Stark shift of 7-azaindole at 40 kV/cm

Treat 7-azaindole (SMILES c1cnc2[nH]ccc2c1) as a rigid rotor with principal axes a, b and c, ignoring nuclear spin. Its calculated dipole (B3LYP/def2-SVPD) is 1.53 D along the a axis and 0.59 D along the b axis. With no angular momentum about the field, a state is a function of the field's direction n = (x, y, z) in the frame (a, b, c). In GHz, with its rounded rotational constants, a coupling of 0.5034 per D·kV/cm and L = −i n×∇ on the unit sphere,

H = 3.93 L_x² + 1.69 L_y² + 1.18 L_z² − 30.8x − 11.9y.

Bound its lowest eigenvalue E, and how well 40 kV/cm orients the dipole. All claims are about this model, not about experiment.

Bounds, including derived ones and any figure marked "at least", are rounded outwards (lower ones down, upper ones up), and the field term's minimum is rounded down. Gaps and percentages come from the printed bounds.

The field term alone gives E ≥ −33.0190. To use the kinetic energy, take Barta's bound E ≥ min Hψ/ψ with ψ = exp(k·n). The linear part of this local energy is (2.87k_x − 30.8)x + (5.11k_y − 11.9)y, when k_z = 0, and the rest is −3.93(n×k)_x² − 1.69(n×k)_y² − 1.18(n×k)_z². Cancelling the linear part, with k ≈ (10.7, 2.33, 0), proves E ≥ −216, worse than before. The better choice k = (2.6, 0.8, 0) has

Hψ/ψ ≈ −23.338x − 7.812y − 0.755x² + 4.909xy − 7.977y² − 13.94z².

Add 13.94(x² + y² + z² − 1), which is zero, and complete the squares:

13.18(x + 0.1862y − 0.885)² + 5.506(y − 0.3149)² + 0.0004z² − 24.813.

Done in exact fractions, this gives E ≥ −24.82.

From above, k = (3.1, 1, 0) has |⟨n⟩| = coth 2|k| − 1/(2|k|) = 0.8465030, with |k| = 3.257299, and energy (0.8465030/3.257299)(1.435·3.1² + 2.555·1² − 30.8·3.1 − 11.9·1). Hence E ≤ −23.657.

For a convergent ladder, keep the spherical harmonics up to J, and within the rest replace the field term by its minimum, about −33.0190. That lowers H and leaves only shell J + 1 coupled; higher shells lie above 1.18(J + 2)(J + 3) − 33.0190. At J = 0 the coupled levels solve E = −30.8²/[3(−30.15 − E)] − 11.9²/[3(−27.91 − E)], the rest of shell 1 lies at −27.40, and the bound is the least of all these.

J | lower | Ritz (upper) | gap/|E| | time
0 | −40 | 0 | 169% | 5 ms
1 | −35 | −17 | 76% | 5 ms
2 | −28.2 | −22.3 | 25% | 6 ms
3 | −24.16 | −23.49 | 2.8% | 6 ms
4 | −23.723 | −23.682 | 0.17% | 7 ms
5 | −23.7024 | −23.7005 | 0.0080% | 9 ms
6 | −23.701665 | −23.701610 | 0.00023% | 10 ms
7 | −23.701648 | −23.701646 | 8.4×10⁻⁶% | 10 ms

So the exponentials miss E by 4.7% from below and 0.19% from above, and the ladder passes them at J = 3 and J = 4. Second-order perturbation theory, −(30.8²/2.87 + 11.9²/5.11)/3 = −119.4, is too low by at least 95. Harmonic libration about the field, with quanta 8.827 and 11.44, gives half their sum less 33.0190, or −22.89, too high by at least 0.81. Taken alone, the dipole along a gives [−22.145, −22.144] and the dipole along b gives [−5.5197, −5.5196]; their sum is too low by at least 3.9.

E is concave in the field, and its slope against the relative field is −√(30.8² + 11.9²)⟨cos⟩, for the angle between dipole and field. At 39.6 and 40.4 kV/cm it is at least −23.42237 and −23.98119, against at most −23.70164 midway. So (−23.42237 + 23.70164)/0.01 ≤ √(30.8² + 11.9²)⟨cos⟩ ≤ (−23.70164 + 23.98119)/0.01, and for 7-azaindole ⟨cos⟩ lies in [0.84578, 0.84664]. The last Ritz state has ⟨n⟩ = (0.808, 0.257, 0), uncertified, for a dipole along (0.933, 0.36, 0). The next eigenvalue of this H, 2.87 above E without a field, lies in [−12.86133, −12.86128] by the last row's matrices, which is 10.8403 to 10.8404 above it.

Gaps and ratios use the printed bounds unless stated. Intermediate decimals and uncertified values are each rounded from full precision. The comparisons with E use the table's best bounds, which are tighter than the worked exponentials'.